Moment hierarchy for the spin-1/2 Heisenberg model on the square-hexagon-dodecagon lattice, J = (−1, 1, 0.3)

Spins 1/2 sit on the infinite square-hexagon-dodecagon lattice (4.6.12). Its 2D cell has twelve sites (A1 to A12), and A10(−1,1) is A10 shifted by (−1,1) cells. Each cell's 18 bonds form three symmetry classes:
class 1, J₁ = −1: A1–A4, A2–A3, A5–A6, A7–A9, A8–A11, A10–A12 (making dimers)
class 2, J₂ = 1: A1–A2, A3–A4, A5–A11, A6–A8, A7–A10, A9–A12 (making dimers)
class 3, J₃ = 0.3: A1–A5, A2–A10(−1,1), A3–A8(0,1), A4–A9, A6–A7, A11–A12(−1,0) (making dimers)
H = Σ J Sᵢ·Sⱼ counts each bond once, with ħ = 1. Bound the ground-state energy per site, e.

Bounds and proved ranges are rounded outwards (lower ends down, upper ends up), and a tiny safety margin can shift even round values. Gaps and percentages come from the printed numbers.

Let c₁, c₂, c₃ be the means of ⟨S·S⟩ over each class. Then e = −0.5 c₁ + 0.5 c₂ + 0.15 c₃. Adding angular momenta shows −c₁ ≥ −1/4 on a bond, c₂ ≥ −3/4 on a bond and c₂ + c₃ ≥ −1 on a two-arm star (A1, A2, A5). Multiplying by 0.5, 0.35 and 0.15 and summing gives e ≥ −0.5375.

Any state bounds e from above. These repeat a unit along the given cell vectors, perhaps with commuting or disjoint gates on top, so that interval arithmetic can evaluate them on the infinite lattice.
optimized unit | repeated by | e ≤
24 unentangled spins | (1,0) (1,−2) | −0.2712
twelve spins with 18 commuting gates exp(−iθSᶻSᶻ), one a bond, in local axes | (1,0) (0,1) | −0.3784
one 12-site cluster | (1,0) (0,1) | −0.4351
one 12-site cluster joined by three 4-site gates | (1,0) (0,1) | −0.4366

The matrix ⟨P†Q⟩ over any list of operators is positive semidefinite in every state. A ground state averaged over symmetries keeps its energy, so entries can be equated under translations and 12 point operations, and many vanish or coincide by spin symmetries and time reversal. Optimizing over the remaining entries, or moments, is a semidefinite program, whose dual certificate is verified in interval arithmetic. The list is centred on A1, with 1 included, and reach is the sum of an operator's sites' distances from the centre, in bonds. For example, with A1, A4, A2 as sites 0 to 2, the matrix's real part, summed over components, includes
P \ Q | S₀ | S₁ | S₂ | iS₀×S₁ | iS₀×S₂
S₀ | 3/4 | c₁ | c₂ | −c₁ | −c₂
S₁ | c₁ | 3/4 | ⟨S₁·S₂⟩ | c₁ | 0
S₂ | c₂ | ⟨S₁·S₂⟩ | 3/4 | 0 | c₂
iS₀×S₁ | −c₁ | c₁ | 0 | 3/8 − (1/2)c₁ | (1/2)⟨S₁·S₂⟩
iS₀×S₂ | −c₂ | 0 | c₂ | (1/2)⟨S₁·S₂⟩ | 3/8 − (1/2)c₂

rung | operators added (how many) | moments | e ≥ | relative gap to −0.4366 | uncertified c₁, c₂, c₃ | seconds
1 | Sᵢ to reach 1 (4) | 6 | −0.8626 | 98% | 0.75, −0.75, −0.75 | <0.1
2 | Sᵢ to reach 6 (52) | 112 | −0.8172 | 87% | 0.73, −0.75, −0.51 | <0.1
3 | Sᵢ·Sⱼ on bonds to reach 5 (18) | 157 | −0.4825 | 11% | 0.20, −0.64, −0.41 | <0.1
4 | Sᵢ×Sⱼ on bonds to reach 7 (30) | 330 | −0.4395 | 0.66% | 0.19, −0.67, −0.09 | <0.1
5 | rank-2 SᵢSⱼ on bonds to reach 5 (18) | 330 | −0.4395 | 0.66% | 0.19, −0.67, −0.09 | <0.1
6 | products of spins two steps apart to reach 4 (63) | 868 | −0.4390 | 0.55% | 0.18, −0.67, −0.09 | 0.4
7 | three-spin products to reach 4 (40) | 1372 | −0.4377 | 0.25% | 0.18, −0.67, −0.07 | 0.9
8 | Sᵢ to reach 8 (88); Sᵢ·Sⱼ on bonds to reach 7 (30); Sᵢ×Sⱼ on bonds to reach 13 (90); rank-2 SᵢSⱼ on bonds to reach 7 (30); products of spins two steps apart to reach 8 (180); three-spin products to reach 9 (172) | 6952 | −0.4375 | 0.21% | 0.18, −0.67, −0.06 | 54
Rank 2 is the symmetric traceless part of the tensor product, and pairs two steps apart get all three products. Three-spin products live on connected triples, as Sᵢ(Sⱼ·Sₖ) and Sᵢ·(Sⱼ×Sₖ). The levels of a two-arm star require c₂ + c₃ ≥ −1, but rungs 1, 2 and 3 have −1.50, −1.26 and −1.05. Rung 4 has −0.76.

Starting from rung 7's −0.4377, each group of operators is either dropped or extended by one shell, and the extensions' gains were used to choose rung 8:
operators | e ≥ if dropped | next reach (how many) | moments | e ≥ if extended
Sᵢ | −0.4388 | 7 (69) | 1579 | −0.4377
Sᵢ·Sⱼ on bonds | −0.4377 | 7 (30) | 1465 | −0.4377
Sᵢ×Sⱼ on bonds | −0.4391 | 9 (45) | 1598 | −0.4376
rank-2 SᵢSⱼ on bonds | −0.4377 | 7 (30) | 1465 | −0.4377
products of spins two steps apart | −0.4378 | 6 (114) | 1816 | −0.4377
three-spin products | −0.4390 | 5 (52) | 1611 | −0.4377

Rung 8 raises the −0.5375 worked out above to −0.4375, with a separate certificate that isn't printed. So −0.4375 ≤ e ≤ −0.4366. Diagonalizing 12 sites with periods (1,0) (0,1) gives an uncertified −0.4382, which the lower bound rules out for the infinite lattice. Minimizing and maximizing a mean under rung 7 and e ≤ −0.4366 bounds it too.
symmetry-averaged mean | rung 8, uncertified | best trial state | proved range
c₁ | 0.183 | 0.181 | 0.164 to 0.200
c₂ | −0.673 | −0.677 | −0.692 to −0.651
c₃ | −0.063 | −0.050 | −0.102 to −0.033
S·S on A1–A3 (2 steps) | −0.249 | not run | −0.284 to −0.214
S·S on A1–A6 (2 steps) | −0.027 | not run | −0.054 to −0.005
S·S on A1–A7 (3 steps) | −0.010 | not run | −0.044 to 0.021
S·S on A1–A8 (3 steps) | 0.029 | not run | not run
S·S on A1–A10 (4 steps) | 0.012 | not run | not run

At other values of J₃, rung 7 and a state with commuting gates, its repeating unit and angles chosen afresh for each row, give these bounds, beside the rung's uncertified means:
J₃ | e ≥ | e ≤ | relative gap | c₁ | c₂ | c₃ | S·S on A1–A3
−0.3 | −0.4371 | −0.3836 | 14% | 0.18 | −0.67 | 0.05 | −0.25
−0.1 | −0.4335 | −0.3761 | 15% | 0.18 | −0.68 | 0.02 | −0.25
0.1 | −0.4335 | −0.3753 | 16% | 0.18 | −0.68 | −0.02 | −0.25
0.5 | −0.4476 | −0.3857 | 16% | 0.18 | −0.64 | −0.14 | −0.25
0.7 | −0.4663 | −0.3988 | 17% | 0.18 | −0.58 | −0.24 | −0.23
1.1 | −0.5364 | −0.4624 | 16% | 0.16 | −0.43 | −0.44 | −0.18